Rydberg blockade on a 20-site patch of the kagome lattice, at detuning Δ = 0.5

20 atoms sit on a triangular grid of spacing 1 (dots are empty):
 .   .   .   1   .   .
   .   .   2   .   .
 3   4   5   6   7   .
   .   8   .   9   .
 .   .  10  11  12  13
   .   .  14   .  15
 .   .  16  17   .   .
   .  18   .   .   .
19  20   .   .   .   .
A radius of 1.3 blockades 27 pairs. No such pair may be doubly excited. In units of half the Rabi frequency, H = −Σ σˣᵢ − Δk on the allowed configurations, where k counts excited atoms and Δ = 0.5. Bound the lowest energy E₀.

Bounds, including those on Hψ/ψ, ⟨k⟩ and the cliques' levels, are rounded outwards (lower ones down, upper ones up). Widths come from the printed bounds.

Keeping the blockade only inside the cliques {1,2}, {3}, {4,5,8}, {6,7,9}, {10,11,14}, {12,13,15}, {16,18}, {17}, {19,20} enlarges the space, which can only lower the energy. Each clique is then a superatom whose drive grows as √size, with lowest level −(0.5 + √(0.25 + 4×3))/2 = −2, −(0.5 + √(0.25 + 4×2))/2 > −1.687 and −(0.5 + √(0.25 + 4×1))/2 > −1.281, so E₀ ≥ −4×2 − 3×1.687 − 2×1.281 = −15.623.

Off-diagonal elements are ≤ 0, so E₀ ≥ min Hψ/ψ for any ψ > 0 (Barta). The N(k) configurations with k excitations leave at most F(k) atoms free to be excited. Take ψ = 0.77ᵏ. Then Hψ/ψ (last column) is lowest for an excited set that leaves the most free:
k | N | such a set | its free atoms | F | −k/0.77 − 0.5k − 0.77F ≥
0 | 1 | {} | {1…20} | 20 | −15.4
1 | 20 | {1} | {3…20} | 18 | −15.66
2 | 163 | {1,3} | {5…20} | 16 | −15.92
3 | 704 | {1,3,19} | {5…18} | 14 | −16.18
4 | 1754 | {1,3,18,19} | {5…15,17} | 12 | −16.44
5 | 2569 | {1,3,17,18,19} | {5…13,15} | 10 | −16.7
6 | 2154 | {1,3,5,7,18,19} | {10…15,17} | 7 | −16.19
7 | 956 | {1,3,5,7,17,18,19} | {10,11,12,13,15} | 5 | −16.45
8 | 191 | {1,3,5,7,10,17,18,19} | {12,13,15} | 3 | −16.7
9 | 13 | {1,3,5,7,10,12,17,18,19} | {} | 0 | −16.19
So this ψ gives E₀ ≥ −16.70. From above, ψ = 0.75ᵏ weights the rows by N×0.5625ᵏ ≈ 1, 11.3, 51.6, 125, 176, 145, 68.2, 17.0, 1.91, 0.0733. The unrounded weights give ⟨k⟩ ≥ 4.124, so E₀ ≤ −(0.5 + 2/0.75)⟨k⟩ ≤ −13.05.

Now let ψ be any function of k. Barta gives E₀ ≥ −16.42 if every ratio r(k) = ψ(k+1)/ψ(k) has F(k)r(k) ≤ 16.42 − 0.5k − k/r(k−1). Rounding each down:
  r(0) = 16.42/20 → 0.821
  r(1) = (16.42 − 0.5 − 1/0.821)/18 → 0.816
  r(2) = (16.42 − 1 − 2/0.816)/16 → 0.81
  r(3) = (16.42 − 1.5 − 3/0.81)/14 → 0.801
  r(4) = (16.42 − 2 − 4/0.801)/12 → 0.785
  r(5) = (16.42 − 2.5 − 5/0.785)/10 → 0.755
  r(6) = (16.42 − 3 − 6/0.755)/7 → 0.781
  r(7) = (16.42 − 3.5 − 7/0.781)/5 → 0.791
  r(8) = (16.42 − 4 − 8/0.791)/3 → 0.768
and finally 16.42 − 4.5 − 9/0.768 ≈ 0.20 ≥ 0. This is a tridiagonal eigenproblem with squared off-diagonals (k+1)F(k) = 20, 36, 48, 56, 60, 60, 49, 40, 27. Rayleigh's upper bound replaces F(k) by its mean (k+1)N(k+1)/N(k), giving 20, 2²×163/20 ≈ 32.6, 3²×704/163 ≈ 38.9, 4²×1754/704 ≈ 39.9, 5²×2569/1754 ≈ 36.6, 6²×2154/2569 ≈ 30.2, 7²×956/2154 ≈ 21.7, 8²×191/956 ≈ 12.8, 9²×13/191 ≈ 5.51.

Barta's and Rayleigh's bounds, each optimized separately, with parameters counted after symmetry and widths relative to the 9.0876 that driving provably gains below −4.5:
  ψ(k), from the two tridiagonal eigenvalues (9 parameters): [−16.4142, −13.0811], 37%
  a factor per excited atom (19 parameters, 0.2 s): [−14.9669, −13.5434], 16%
  × a function of k (27 parameters, 0.2 s): [−14.6618, −13.5485], 12%
  × a factor per free atom (40 parameters, 1 s): [−13.7474, −13.5850], 1.8%
  × pair factors at distance 2 in the blockade graph (61 parameters, 3 s): [−13.7206, −13.5853], 1.5%
  eigenvector (all 8525 configurations): [−13.5877, −13.5876]

Elsewhere ψ(k) gives [−4.50, −4.20] at Δ = −4, [−13.92, −11.17] at Δ = 0, [−25.85, −21.37] at Δ = 2 and [−181.33, −180.27] at Δ = 20. For large Δ the ends approach −9Δ − 27/Δ and −9Δ − 5.51/Δ.